Quantum bond vibrations in an acyclic C₁₄H₁₆⁻ skeleton

In a Su–Schrieffer–Heeger model without Coulomb terms, 15 π electrons in all, each of spin ½, move on 14 carbon atoms, bonded along 1–2–3–4–5–6–7–8, 3–13–14, 5–10–11–12, 6–9. The one-electron matrix h has −t on each of the 13 bonds, and each t is the coordinate of its own untruncated oscillator, with the potential (t − 1)²/κ and the quantum ω. In units of an unstrained bond's hopping, κ = 1 and ω = 0.1. Enclose the ground energy E, counted from the free oscillators' zero-point energy.

Bounds are rounded outwards (lower ones down, upper ones up), and both terms of a bond's energy are rounded so as to lower it. The tables' gaps come from the printed numbers.

At t = 1, det(x + h) = (x − 1)²(x + 1)²(x¹⁰ − 11x⁸ + 40x⁶ − 53x⁴ + 17x² − 1). The occupied Hückel levels are −2.216, −1.854, −1.492, −1.000, −1.000, −0.593, −0.275, 0.275, the last singly, which give −16.585. A Lewis structure that doubles 1–2, 3–4, 5–10, 6–9, 7–8, 11–12, at t = 2, gives E ≤ −6·3 = −18.

At any geometry the electrons' energy is at least −tr|X| + μ, with X = h − μ, and tr|X| ≤ tr(A + XA⁻¹X)/2 for every matrix A > 0. That is quadratic in the t's, so H lies above a set of softened harmonic oscillators. For μ = 0 and a diagonal A, each atom adds −A/2. A bond gains −ct², with c the mean of 1/A on its two atoms, and its ground energy is −c/(1 − κc) + (ω/2)(√(1 − κc) − 1).
A = 2.4, as in McClelland's bound, gives E ≥ −14·1.2 − 13(0.7143 + 0.0119) = −26.2406. Better, take A = 1.9 on the five atoms with one bond, 2.5 on the six atoms with two bonds and 2.8 on the three atoms with three bonds:
four bonds of type 1–2: c = 44/95, 1 − κc = 51/95, energy −0.8628 − 0.0134
one bond of type 1–3: c = 235/532, 1 − κc = 297/532, energy −0.7913 − 0.0127
one bond of type 2–2: c = 2/5, 1 − κc = 3/5, energy −0.6667 − 0.0113
six bonds of type 2–3: c = 53/140, 1 − κc = 87/140, energy −0.6092 − 0.0106
one bond of type 3–3: c = 5/14, 1 − κc = 9/14, energy −0.5556 − 0.01
So E ≥ −(5·1.9 + 6·2.5 + 3·2.8)/2 − 4·0.8762 − 1·0.804 − 1·0.678 − 6·0.6198 − 1·0.5656 = −25.7212.

From above, relaxing the bonds to t = 1 + κp, with p the bond order, moves the levels to −3.43, −2.92, −2.50, −1.89, −1.81, −1.28, −0.58, 0.58, at an elastic cost of 5.872. From the unrounded levels, that determinant gives E ≤ −22.367, and mixing in states with one phonon and one electron–hole pair gives E ≤ −22.418 (20 ms). The tables give upper minus lower bound relative to the upper bound's gain over Hückel, here 5.833. The choice A = |X|, with μ at the Fermi level, makes the inequality exact at one geometry, but here μ lies on the half-filled level, so |X| is singular. The first two rows are worked above, and the last bound is a separate certificate with a full matrix A.
A | E ≥ | gap
a number | −26.2406 | 66%
by number of bonds | −25.7212 | 57%
optimized (50 ms) | −22.871 | 7.8%

The optimized A leaves frequencies of 0.14, 0.28, 0.40, 0.41, 0.44, 0.52, 0.58, 0.66, 0.72, 0.72, 0.75, 0.76, 0.78 times ω. Against the determinant it loses 0.504, 42% of that in the potential's minimum and 58% in zero-point energy, while the phonon admixture gains 0.051. Uncertified:
bonds | relaxed t | mean t in the lower bound
1–2, 13–14 | 1.89 | 1.89
2–3, 3–13 | 1.41 | 1.40
3–4 | 1.65 | 1.64
4–5 | 1.57 | 1.55
5–6 | 1.35 | 1.35
5–10 | 1.61 | 1.60
6–7 | 1.31 | 1.32
6–9 | 1.87 | 1.85
7–8 | 1.95 | 1.94
10–11 | 1.51 | 1.51
11–12 | 1.83 | 1.82

one change | range of relaxed t | E ≥, optimized A | E ≤ | gap
ω = 0.03 | as above | −22.660 | −22.383 | 4.8%
ω = 0.3 | as above | −23.405 | −22.505 | 15%
ω = 0.5 | as above | −23.878 | −22.580 | 22%
ω = 1 | as above | −24.940 | −22.728 | 36%
κ = 0.1 | 1.04 to 1.09 | −17.250 | −17.161 | 15%
κ = 0.2 | 1.08 to 1.18 | −17.878 | −17.739 | 12%
κ = 0.3 | 1.11 to 1.28 | −18.502 | −18.319 | 11%
κ = 1.2 | 1.35 to 2.15 | −24.133 | −23.600 | 7.6%
κ = 1.5 | 1.41 to 2.44 | −26.044 | −25.383 | 7.5%